A parabolic quantum dot with Rashba coupling in a magnetic field

An electron in the continuum plane has H = ½π² + 18r² + 2(σ_xπ_y − σ_yπ_x) + σ_z, with π = p + 1.75(−y, x) for a field B = 3.5, Pauli matrices σ and ħ = m = e = 1. Enclose E, the second level with J = L_z + σ_z/2 = 3/2.

Bounds, including intermediate ones, are rounded outwards (lower ones down, upper ones up). Relative gaps and percentages come from the printed numbers.

The Fock–Darwin frequencies are Ω = √(36 + 3.0625) = 6.25 and Ω ± B/2 = 8 and 4.5. With n₊ and n₋ circular quanta, L_z = n₊ − n₋ and the energy is 6.25 + 8n₊ + 4.5n₋ + σ_z. The coupling raises n₊ while turning ↑ to ↓, with the squared element (2·8)²(n₊ + 1)/6.25 = 40.96(n₊ + 1), and raises n₋ while turning ↓ to ↑, with 12.96(n₋ + 1). The sector is a chain with energies aᵢ and bonds bᵢ from i to i + 1:
i | n₊, n₋, spin | aᵢ | bᵢ²
0 | 1, 0, ↑ | 15.25 | 81.92
1 | 2, 0, ↓ | 21.25 | 12.96
2 | 2, 1, ↑ | 27.75 | 122.88
3 | 3, 1, ↓ | 33.75 | 25.92
4 | 3, 2, ↑ | 40.25 | 163.84
5 | 4, 2, ↓ | 46.25 | 38.88
6 | 4, 3, ↑ | 52.75 | 204.8
7 | 5, 3, ↓ | 58.75 | 51.84
8 | 5, 4, ↑ | 65.25 | 245.76
9 | 6, 4, ↓ | 71.25 | 64.8

Cutting the chain gives upper bounds. For lower bounds, Cauchy–Schwarz trades each bond b of the tail for shifts −w and −b²/w of its two sites. If the tail then stays above ε, there are at most as many levels below ε as negative pivots dᵢ = aᵢ − ε − bᵢ²/dᵢ₊₁.

Keep 4 sites, with w alternating between 1.7 and 6.3 from b₃ on. Site 4 becomes 40.25 − 6.3 − 25.92/1.7 ≥ 18.70, and site 5 becomes 46.25 − 1.7 − 163.84/6.3 ≥ 18.54. Every two sites these rise by 4.9 and 6.0. At ε = 18.34:
  d₃ = 15.41 − 1.7 ≈ 13.71
  d₂ = 9.41 − 122.88/13.71 ≈ 0.4472
  d₁ = 2.91 − 12.96/0.4472 ≈ −26.07
  d₀ = −3.09 + 81.92/26.07 ≈ 0.052
With one negative pivot, E ≥ 18.34. The plain cut at ε = 18.94 has
  d₃ = 14.81
  d₂ = 8.81 − 122.88/14.81 ≈ 0.5129
  d₁ = 2.31 − 12.96/0.5129 ≈ −22.96
  d₀ = −3.69 + 81.92/22.96 ≈ −0.12
With two negative pivots, E ≤ 18.94.

Keep 8 sites, with w alternating between 1.3 and 4.8 from b₇ on. Site 8 becomes 65.25 − 4.8 − 51.84/1.3 ≥ 20.573076, and site 9 becomes 71.25 − 1.3 − 245.76/4.8 ≥ 18.750000. Every two sites these rise by 2.5 and 4.0. At ε = 18.362222:
  d₇ = 40.387778 − 1.3 ≈ 39.0878
  d₆ = 34.387778 − 204.8/39.0878 ≈ 29.14829
  d₅ = 27.887778 − 38.88/29.14829 ≈ 26.553909
  d₄ = 21.887778 − 163.84/26.553909 ≈ 15.717688
  d₃ = 15.387778 − 25.92/15.717688 ≈ 13.7386805
  d₂ = 9.387778 − 122.88/13.7386805 ≈ 0.4436876
  d₁ = 2.887778 − 12.96/0.4436876 ≈ −26.32196
  d₀ = −3.112222 + 81.92/26.32196 ≈ 0.0000082
With one negative pivot, E ≥ 18.362222. The plain cut at ε = 18.362288 has
  d₇ = 40.387712
  d₆ = 34.387712 − 204.8/40.387712 ≈ 29.316862728
  d₅ = 27.887712 − 38.88/29.316862728 ≈ 26.561512796
  d₄ = 21.887712 − 163.84/26.561512796 ≈ 15.71938863
  d₃ = 15.387712 − 25.92/15.71938863 ≈ 13.73879291
  d₂ = 9.387712 − 122.88/13.73879291 ≈ 0.443694807
  d₁ = 2.887712 − 12.96/0.443694807 ≈ −26.3215548
  d₀ = −3.112288 + 81.92/26.3215548 ≈ −0.0000098
With two negative pivots, E ≤ 18.362288.

In exact arithmetic, with gaps relative to the oscillator energy 6.25:
sites | first w | lower | upper | relative gap | seconds
2 | 4.2 | 15 | 28 | 2.1 | 0.04
3 | 9.1 | 18.1 | 25.0 | 1.1 | 0.04
4 | 1.7 | 18.34 | 18.94 | 0.096 | 0.04
5 | 6.2 | 18.36 | 18.53 | 0.027 | 0.04
6 | 1.4 | 18.361 | 18.373 | 0.0019 | 0.04
8 | 1.3 | 18.362222 | 18.362288 | 1.1e-5 | 0.04
10 | 1.2 | 18.36222615 | 18.36222633 | 2.9e-8 | 0.05

The eigenstate's weights on sites 0 to 7 are about 0.0684, 0.0081, 0.5320, 0.3463, 0.0363, 0.0084, 3.9e-4 and 5.2e-5 (uncertified). They give ⟨σ_z⟩ ≈ 0.274. Second-order perturbation theory from site 1 gives 21.25 + 81.92/6 − 12.96/6.5 ≈ 32.909, which is above the best upper bound by 233% of 6.25.

The lowest level at six values of J:
J | without the coupling | lower | upper
3/2 | 15.25 | 8.39486 | 8.39487
1/2 | 7.25 | 2.88292 | 2.88293
−1/2 | 5.25 | 2.97738 | 2.97739
−3/2 | 9.75 | 6.14926 | 6.14927
−5/2 | 14.25 | 9.59727 | 9.59728
−7/2 | 18.75 | 13.19625 | 13.19626
Of these, J = 1/2 is the lowest. Any other J has n₊ ≥ 2 or n₋ ≥ 4, so its quanta carry at least 16. Completing squares with a share 0.55 of that energy absorbs the coupling, and leaves at least 6.25 + 0.45·16 + min(1 − 5.12/0.55, −1 − 2.88/0.55) ≥ 5.140, so J = 1/2 is the ground state.